Ground state of 5 particles with the logarithmic repulsion −ln r in a 2D quartic trap

5 identical classical particles move in 2 dimensions, each with the energy U = ρ⁴/4 at distance ρ from the centre. Each of the 10 pairs adds v = −ln r, with r the straight-line distance. Enclose the lowest energy E₀ over all configurations.

Bounds are rounded outwards (lower ones down, upper ones up). Gaps come from the printed bounds.

The tangent in r² at r = 1.88 gives v ≥ −0.13128 − 0.14147r² (rounded outwards). As Σ_pairs r² ≤ 5 Σρ², each particle is left with U − 0.70735ρ² ≥ −0.50035, and E₀ ≥ −3.815. A regular 5-gon at ρ = 1.19 has the distances 1.399, 2.264. Unrounded, they give v = −0.335707, −0.816919, with U = 0.5013348, so E₀ ≤ −3.25645.

The best of 600 numerical descents (5 mirror lines), with its particles grouped by ρ, and with distances and energies from the unrounded positions:
particles | ρ | azimuths φ (°) | nearest r | ΣU | Σv within
5 | 1.189 | 0 72 144 216 288 | 1.398 | 2.50000 | −5.75646
The total, verified and rounded up, gives E₀ ≤ −3.25646.

Let K(x, x′) = Σ_m K_m(ρ, ρ′) cos m(φ − φ′). If each K_m is a positive semidefinite form in a few functions of ρ, then Σ_ij K, with i = j included, is a sum of squares. Subtracting it and sharing the one-body terms among the pairs gives E₀ ≥ 10 min [v − 2K(x, x′) + W(x) + W(x′)] with W = [U − K(x, x)]/4. With functions adapted to the trial configuration above, a semidefinite program picks K at sampled positions, and the minimum is then bounded rigorously on small cells, and far out by the growth of U. Its dual, the relaxed optimum, is a pair distribution that no configuration need have. The table gives its (uncertified) particle count and mean ρ. Gaps are relative to 5a|v′(a)| = 5.00, with a = 1.40 the median nearest distance.
functions for m = 0, 1, … | relaxed optimum | lower bound | gap | seconds
2 1 | 5 at 1.19 | −3.816 | 11% | 7.2
3 1 1 1 | 5 at 1.19 | −3.26097 | 0.090% | 9.2
4 2 2 1 1 1 | 5 at 1.19 | −3.25672 | 0.0052% | 7.5

A harmonic costs nothing on a thin ring where its own sum vanishes. On the trial's largest row, the unrounded angles give Σ_ij cos m(φ − φ′) = 0, 0, 0, 0, 25 for m = 1 to 5. Most of the best kernel's gap of 0.00026 is lost in passing from sampled positions to whole cells.

In all, −3.25672 ≤ E₀ ≤ −3.25646, a gap of 0.0052% against the tangent's 11%.